Sobolev-type inequalities for a linear-plus-quartic potential in four dimensions

(a) A particle in four dimensions has H = −∇² + V with V = 4r⁴ + r/2 (ħ²/2m = 1). E₀ is its lowest energy with angular momentum ℓ = 3. Bound E₀ from below by integrals over the classically allowed region.
(b) As in (a), with V = 4r⁴ + 9r.

Bounds are rounded outwards (lower ones down, upper ones up), and integrals are rounded up. Gaps and percentages come from the rounded numbers as printed.

(a) Writing ψ = r³Yf(r), with Y a spherical harmonic, makes f a radial function in 10 dimensions, with ∇²f = f″ + 9f′/r and weight r⁹.

On the line, a well −v binds with energy at most κ², where κ^(2p − 1) = Cₚ∫vᵖ, C₁ = 1/2, C₂ = 3/16 and C₃ = 5/36 (Keller's sharp form of Sobolev's inequality). In the variable ln r, H ≥ μ says that the well r²(μ − V) binds with κ ≤ 4. V increases, so for μ = V(R) it is enough that Cₚ∫r^(2p − 1)(μ − V)ᵖ dr over (0, R) is at most 4^(2p − 1).

With r = Rs, μ − V = a(1 − s⁴) + b(1 − s), where a = 4R⁴ and b = R/2. Let Iₚ = ∫r^(2p − 1)(μ − V)ᵖ over (0, R).

I₁ = R²(a/3 + b/6) = 4R⁶/3 + R³/12. At R = 1.3, with each term rounded up, that is at most 6.436 + 0.184 = 6.62, within the allowed 8, so E₀ ≥ 4·1.3⁴ + (1/2)·1.3 = 15093/1250 > 12.07.

I₂ = R⁴(a²/12 + 13ab/180 + b²/60) = 4R¹²/3 + 13R⁹/90 + R⁶/240. At R = 1.58, with each term rounded up, that is at most 322.8 + 8.9 + 0.1 = 331.8, within the allowed 1024/3, so E₀ ≥ 4·1.58⁴ + (1/2)·1.58 > 25.71.

I₃ = R⁶(8a³/315 + 12a²b/385 + 41ab²/3080 + b³/504) = 512R¹⁸/315 + 96R¹⁵/385 + 41R¹²/3080 + R⁹/4032. At R = 1.59, with each term rounded up, that is at most 6857 + 262 + 4 + 1 = 7124, within the allowed 36864/5, so E₀ ≥ 4·1.59⁴ + (1/2)·1.59 > 26.36.

Upper bound. The mean energy of any trial state is at least E₀. The state f = e^(−a²r²/2) has ⟨rⁿ⁺²⟩/⟨rⁿ⟩ = (n + 10)/(2a²) and ⟨r⟩ = 315√π/(256a), and kinetic energy 5a². So ⟨H⟩ = 5a² + 120/a⁴ + 315√π/(512a), which has a minimum near a = 1.91, and a = 15/8 gives E₀ ≤ 1125/64 + 32768/3375 + 21√π/64 < 27.87.

So 26.36 ≤ E₀ ≤ 27.87, a gap of 5.5% of the height above the bottom of the well. Numerically (uncertified) E₀ ≈ 27.686. On the same scale the lower bounds 12.07, 25.71 and 26.36 miss it by 56%, 7.1% and 4.8%, and the upper by 0.66%.

(b) With r = Rs, μ − V = a(1 − s⁴) + b(1 − s), where a = 4R⁴ and b = 9R.

I₁ = R²(a/3 + b/6) = 4R⁶/3 + 3R³/2. At R = 1.2, with each term rounded up, that is at most 3.982 + 2.592 = 6.574, within the allowed 8, so E₀ ≥ 4·1.2⁴ + 9·1.2 = 11934/625 > 19.09.

I₂ = R⁴(a²/12 + 13ab/180 + b²/60) = 4R¹²/3 + 13R⁹/5 + 27R⁶/20. At R = 1.52, with each term rounded up, that is at most 202.8 + 112.7 + 16.7 = 332.2, within the allowed 1024/3, so E₀ ≥ 4·1.52⁴ + 9·1.52 > 35.03.

I₃ = R⁶(8a³/315 + 12a²b/385 + 41ab²/3080 + b³/504) = 512R¹⁸/315 + 1728R¹⁵/385 + 3321R¹²/770 + 81R⁹/56. At R = 1.535, with each term rounded up, that is at most 3639 + 2778 + 739 + 69 = 7225, within the allowed 36864/5, so E₀ ≥ 4·1.535⁴ + 9·1.535 > 36.02.

Upper bound. The state f = e^(−a²r²/2) has ⟨rⁿ⁺²⟩/⟨rⁿ⟩ = (n + 10)/(2a²) and ⟨r⟩ = 315√π/(256a), and kinetic energy 5a². So ⟨H⟩ = 5a² + 120/a⁴ + 2835√π/(256a), which has a minimum near a = 2.00, and a = 2 gives E₀ ≤ 20 + 15/2 + 2835√π/512 < 37.32.

So 36.02 ≤ E₀ ≤ 37.32, a gap of 3.5% of the height above the bottom of the well. Numerically (uncertified) E₀ ≈ 37.246. On the same scale the lower bounds 19.09, 35.03 and 36.02 miss it by 49%, 5.9% and 3.3%, and the upper by 0.20%.